Onsager's lower bound for Yb²⁴⁺

Yb²⁴⁺ (palladium-like ytterbium) has 46 electrons and a fixed nucleus, with H = Σᵢ(−½∇ᵢ² − 70/rᵢ) + W (continuum, nonrelativistic, atomic units), where W sums 1/rᵢⱼ over 1035 pairs. Bound its lowest energy E by replacing W with a one-electron potential.

Bounds are rounded outwards (lower ones down, upper ones up). Gaps and percentages come from the printed numbers.

The Hartree–Fock determinant [Kr] 4d¹⁰ ¹S gives E ≤ −13152. Its repulsion, 3665, is a spherical Hartree energy of 3913 less X = 248 for exchange and self-interaction. Dropping W leaves hydrogenic shells with 2, 8, 18 and 18 electrons, so E ≥ −70²(2/2 + 8/8 + 18/18 + 18/32) ≥ −17457.

Smear each electron into a unit cloud ∝ exp(−|x − xᵢ|²/s²). By Newton's theorem two clouds repel by at most 1/rᵢⱼ, and the 46 clouds minus any screening charge σ have positive Coulomb energy, a square that we drop. If σ is a sum of Gaussians with charges q and radii a,

W ≥ Σᵢu(rᵢ) − D,  u(r) = Σq erf(r/√(a² + s²))/r − 1/(√(2π)s),  D = ΣΣqq′/√(π(a² + a′²)).

The electrons are now independent, so E is at least the sum of the 46 lowest levels of −½∇² − 70/r + u, less D. One Gaussian, with q = 38.3, a = 0.17 and s = 0.054, makes u = 38.3 erf(r/√0.031816)/r − 1/(0.054√(2π)) and D = 38.3²/(0.17√(2π)) ≤ 3442.38. Sturm counts bound the levels from below, per electron: 1s² −2216.64, 2s² −397.37, 2p⁶ −392.06, 3s² −113.37, 3p⁶ −107.11, 3d¹⁰ −92.61, 4s² −55.55, 4p⁶ −52.88, 4d¹⁰ −47.38, so E ≥ −10278.06 − 3442.38 ≥ −13721.

Mean radii run from 0.022 to 0.50, so let each electron take, at each r, the allowed s that makes u largest. Each row refits the parameters (the first four rows start from the later ones), and its gap is measured from −13152.

Gaussians in σ | total charge | allowed widths | E ≥ | gap | gap/X | seconds
1 | 38.3 | 0.054 | −13721 | 569 | 2.29 | 1
4 | 46.05 | 0.047 | −13579 | 427 | 1.72 | 0.5
4 | 46 | 0.029, 0.087 | −13454 | 302 | 1.22 | 0.7
4 | 46.23 | 0.025, 0.055, 0.13 | −13419 | 267 | 1.08 | 0.7
1 | 37.6 | all | −13603 | 451 | 1.82 | 0.3
2 | 44.3 | all | −13411 | 259 | 1.04 | 0.4
3 | 45.8 | all | −13389 | 237 | 0.956 | 1
4 | 45.8 | all | −13387 | 235 | 0.948 | 2

Of the first row's gap, more Gaussians alone remove 25%, free widths alone 21%, and both 59%.

With the single width 0.047, (q, a) = (0.95, 0.052), (4.7, 0.062), (16.5, 0.14), (23.9, 0.4) gives D ≤ 3673.41 and, per electron, the lower bounds 1s² −2185.98, 2s² −385.29, 2p⁶ −375.79, 3s² −111.30, 3p⁶ −105.08, 3d¹⁰ −91.12, 4s² −46.72, 4p⁶ −44.01, 4d¹⁰ −38.57, so E ≥ −9904.76 − 3673.41 ≥ −13579.

The last row's (q, a) = (1.7, 0.021), (5.6, 0.059), (15.9, 0.15), (22.6, 0.41) gives D ≤ 3811.65 (the unrounded sum of self-energies near 54.9, 212, 672, 497 and cross terms near 172, 201, 106, 623, 345, 929). At a few radii, with one term for each Gaussian and the smeared electron's self-energy last, adding the terms as rounded:

r | best s | u(r) | screened charge 70 − ru
0.01 | 0.014 | 72 + 103 + 119 + 62 − 28 = 328 | 66.7
0.02 | 0.017 | 60 + 99 + 118 + 62 − 23 = 316 | 63.7
0.05 | 0.026 | 32.8 + 81.5 + 113.7 + 61.8 − 15.3 = 274.5 | 56.3
0.1 | 0.040 | 17.0 + 53.4 + 101.4 + 60.7 − 10.0 = 222.5 | 47.8
0.2 | 0.068 | 8.5 + 28.0 + 72.7 + 56.9 − 5.9 = 160.2 | 38.0
0.5 | 0.16 | 3.40 + 11.20 + 31.76 + 40.31 − 2.49 = 84.18 | 27.9
1 | 0.39 | 1.70 + 5.60 + 15.89 + 22.32 − 1.02 = 44.49 | 25.5

Its lowest levels, beside those of the bare nucleus:

subshell | electrons | −70²/2n² | level ≥ | running sum
1s | 2 | −2450 | −2136.95 | −4273.90
2s | 2 | −613 | −375.33 | −5024.56
2p | 6 | −613 | −361.42 | −7193.08
3s | 2 | −272 | −108.21 | −7409.50
3p | 6 | −272 | −101.68 | −8019.58
3d | 10 | −272 | −89.21 | −8911.68
4s | 2 | −153 | −42.21 | −8996.10
4p | 6 | −153 | −39.40 | −9232.50
4d | 10 | −153 | −34.24 | −9574.90

So E ≥ −9574.90 − 3811.65 ≥ −13387, and the gap of 235 is 1.8% of the upper bound's size and 6.4% of the repulsion. Deleting each Gaussian in turn, without refitting, costs 53, 256, 811 and 533.

Evaluating each step in the determinant splits the gap (uncertified):

source | first row | last row
smearing | 245.5 | 102.8
square: clouds about their mean | 179.9 | 128.9
square: that mean minus σ | 128.8 | 0.5
the rest: orbital relaxation, mesh and rounding | 14.8 | 2.8

The hole energy, u minus the potential of σ, stands in for exchange. Per electron:

orbital | ⟨r⟩ | s there | exchange | hole energy | ratio
1s | 0.022 | 0.017 | −24.4 | −37.2 | 1.5
2s | 0.092 | 0.038 | −9.99 | −17.4 | 1.7
2p | 0.078 | 0.034 | −9.91 | −19.3 | 1.9
3s | 0.23 | 0.077 | −4.82 | −8.76 | 1.8
3p | 0.22 | 0.074 | −4.67 | −9.22 | 2.0
3d | 0.20 | 0.068 | −4.49 | −9.73 | 2.2
4s | 0.49 | 0.16 | −2.40 | −4.43 | 1.8
4p | 0.50 | 0.16 | −2.24 | −4.46 | 2.0
4d | 0.50 | 0.16 | −1.90 | −4.40 | 2.3

Summed over the determinant's electrons, hole energies overshoot exchange by 26, 71, 88 and 42 in shells n = 1, 2, 3 and 4. The gap is 7.2 times the 4d orbital's binding energy, 32.8, far too coarse for ionization energies.